# Turning a rounded numerical certificate into a proof: one C–C σ bond and one empty orbital of borirene with its C3–H6 bond stretched to 2.10 Å

Borirene (C₂H₃B, SMILES B1C=C1, with its heavy atoms numbered from the left), with its C3–H6 bond stretched from 1.07 to 2.10 Å. Bond lengths in Å: C2–C3 1.35. We keep 2 electrons in 3 localized RHF/cc-pVDZ orbitals, and freeze the other 18. Filled in the mean field: 1 = σ(C2–C3). Empty: 2 = p(B), 3 = σ*(C2–C3).

H = Σ h_pq E_pq + ½ Σ (pq|rs) (E_pq E_rs − δ_qr E_ps), where E_pq = a†_p↑ a_q↑ + a†_p↓ a_q↓. It is defined by these rounded integrals, in units of 5 millihartree, with h_pq = h_qp and (pq|rs) = (qp|rs) = (rs|pq). Any others are zero.
h11 = −330, h22 = −93, h33 = −78, h13 = 2
(11|11) = 148, (11|22) = 70, (11|33) = 132, (22|22) = 89, (22|33) = 69, (33|33) = 129
(12|12) = 3, (13|13) = 28, (23|23) = 2
(11|13) = −2, (22|13) = 1

Proved bounds are rounded outwards, and the gaps between them come from the printed numbers. Means, estimates and other approximate numbers below are rounded one at a time, so a list of them can miss its exact total in the last digit, and one that shows as zero may just be small.

Let E be the lowest energy of 2 electrons with total spin 0. A numerical solver can find a sum of squares that nearly equals H − L, but its output is inexact, so it proves nothing as it stands. The aim is to repair it while giving up as little of L as possible. We keep very few digits here, so that the cost of each step shows.

## A trial state

H is small enough to diagonalize numerically, so we use the ground state and its energy to choose a short trial state, allowing up to nine configurations and 30 determinants in all. For an upper bound, mix these configurations, where |200⟩ means a†_1↑ a†_1↓ acting on the vacuum, and so on:
φ1 = |200⟩
φ2 = |002⟩
The determinant |200⟩ has the energy −2·330 + 148 = −512. By the Slater–Condon rules, the lower triangle of ⟨φi|H + 512|φj⟩ is
φ1: 0
φ2: 28, 485
Take ψ = 50 φ1 − 3 φ2. Then ⟨ψ|H + 512|ψ⟩ = −4035 and ⟨ψ|ψ⟩ = 2509, so E ≤ −512 − 4035/2509 ≤ −513.60.

## The solver's answer

Let e_pqrs = E_pq E_rs − δ_qr E_ps, n_p = E_pp and T_pq = E_pq + E_qp, with numbers in place of subscripts, as in e1123, let N count the electrons, and let S² be the square of their total spin. P_pp = a_p↓ a_p↑ and P_pq = a_q↓ a_p↑ + a_p↓ a_q↑ remove singlet pairs. R_pq = (√2 a_q↑ a_p↑, a_q↓ a_p↑ + a_q↑ a_p↓, √2 a_q↓ a_p↓) removes a triplet pair. Products of vectors are summed over their components. We give the solver a small penalty, refined over three runs, that favours using fewer operators. Here we let the solver use only the P and R and their adjoints. The solver says that H − L ≈ Σ G_XY X†Y + Z, with L = −513.63, where
Z = (N − 2)(−48.5 − 133.6 n1 + 43 n2 + 25 n3 + 0.6 T13) − 2 S²
vanishes on the states in question. G should be positive semidefinite, which would make the first part a sum of squares. It has these blocks, shown by their lower triangles.

Block 1:
P11: 0.2
P22: 0.1, 0
P33: 4.3, 1.8, 74.6
P13: −0.1, 0, −0.4, 132.8

Block 2:
P12: 80.3
P23: 0.2, 0

Block 3:
R12: 79.3
R23: −0.2, 0

Block 4:
R13: 106.3

Block 5:
P11†: 412
P22†: 2.9, 0
P33†: 23.7, 0.2, 1.4
P13†: −2.4, 0, −0.1, 0

Block 6:
R13†: 0.5

## What is wrong with it

First, the identity isn't exact. To find the error ε = H − L − Z − Σ G X†Y, put everything in normal order, using
P_pr†P_qs = e_pqrs + e_psrq, halved for each P with two equal indices
R_pr†R_qs = e_pqrs − e_psrq
The adjoints of P and R give the same two-electron terms, along with one-electron terms and constants from their commutators. An operator and its adjoint have the same mean in a real state, so we count them together. For example, here are a few coefficients in H, less those in Z and in each block that has them:
e1113: −4 − 1.2 + 0.2 + 4.8 = −0.2
e1333: −1.2 + 0.8 + 0.2 = −0.2
Altogether,
ε = 0.23 − 0.1 E11 + 0.2 E13 − 0.1 E33 − 0.2 e1113 − 0.2 e1333

Second, an optimal G has eigenvalues at zero, and rounding pushes some of them below it. The blocks' lowest eigenvalues, rounded down and checked exactly, are −0.05, −0.001, −0.001, 106.3, −0.036 and 0.5.

## The crudest repair

The mean of each E is at most 2 in size, and that of each e at most 4. Adding up the sizes of the coefficients gives ε ≥ 0.23 − 2·0.4 − 4·0.4 = −2.17. A block whose lowest eigenvalue is −η is at least −η Σ X†X, and each X†X is at most its largest eigenvalue:
block 1: Σ X†X ≤ 1 + 1 + 1 + 2 = 5
block 2: Σ X†X ≤ 2 + 2 = 4
block 3: Σ X†X ≤ 6 + 6 = 12
block 5: Σ X†X ≤ 1 + 1 + 1 + 2 = 5
So E ≥ −513.63 − 2.17 − 5·0.05 − 4·0.001 − 12·0.001 − 5·0.036 = −516.246.

## Using the number of pairs

That allows every term of ε to be as bad as the limits of 2 and 4 permit, all at once, although its mean in ψ is only about 0.03. A better way is to treat ε like a Hamiltonian. For a fixed number of particles it is a constant plus a sum over pairs, with its one-particle part shared among each particle's partners. So it is at least that constant, plus the number of singlet pairs times the lowest singlet eigenvalue of that two-particle matrix, and the same for triplets. Here the electrons form 1 singlet and 0 triplet pairs, and the 4 holes 3 and 3. With the eigenvalues rounded down,
by electrons, ε ≥ 0.23 − 0.2 = 0.03
by holes, ε ≥ −0.17 − 3·0.067 = −0.371

The same method applies to the sum of the terms −η Σ X†X, whose mean in ψ is about −0.12. By electrons, it is at least −0.18 − 0.028 = −0.208. By holes, it is at least −0.266 − 3·0.103 + 3·0.052 = −0.419. So E ≥ −513.63 + 0.03 − 0.208 = −513.808.

## Letting the pair blocks absorb the errors

An error only matters in the directions where G is nearly zero. Elsewhere G can absorb it for nothing. The blocks of P and R are themselves a two-particle matrix for electrons, and those of their adjoints are one for holes. So add ε, and the terms −η Σ X†X of all the other blocks, to one of these before taking its lowest eigenvalues.
With blocks 1, 2, 3 and 4, by electrons, the sum is at least 0.05 − 0.14 = −0.09.
With blocks 5 and 6, by holes, the sum is at least −0.436 − 3·0.056 + 3·0.052 = −0.448.
So E ≥ −513.63 − 0.09 = −513.72.
We try the remaining repairs only by electrons.

## Raising only the cheap diagonal entries

Adding η to every diagonal entry of a block costs η times the mean of Σ X†X. It may be cheaper to raise only the entries that its negative directions need, and among those to prefer an X†X with a small mean in ψ.
In block 5 the means are about 0.00, 1.00, 1.00 and 0.00. Adding 0.05 for P22†, 0.02 for P33† and 0.08 for P13† makes it positive.
With these in place of the terms in η, the sum by electrons is at least −0.088. So E ≥ −513.63 − 0.088 = −513.718.

## Writing out the squares instead

Another way to make a block positive is to write it as explicit squares. Complete the square on its largest diagonal entry, round the coefficients, and repeat until only rounding errors are left. Squares are positive however they are rounded, and what is left of the block joins ε.
block 5: 412|P11† + 0.01 P22† + 0.06 P33† − 0.01 P13†|²
With no terms in η, the sum by electrons is then at least 0.0232 − 1.226 = −1.2028. So E ≥ −513.63 − 1.2028 = −514.8328.

## What each repair costs

| repair | loss from L, in millihartree |
| --- | --- |
| adding up the sizes | 13.1 |
| counting pairs | 0.890 |
| absorbing the errors | 0.450 |
| raising only the cheap entries | 0.440 |
| writing out the squares | 6.01 |

## Result

So, rounding outwards, −513.72 ≤ E ≤ −513.60 is proved for this Hamiltonian. The window is 0.12 wide (about 0.60 millihartree). Diagonalizing in floating point gives E ≈ −513.63, which isn't part of the proof.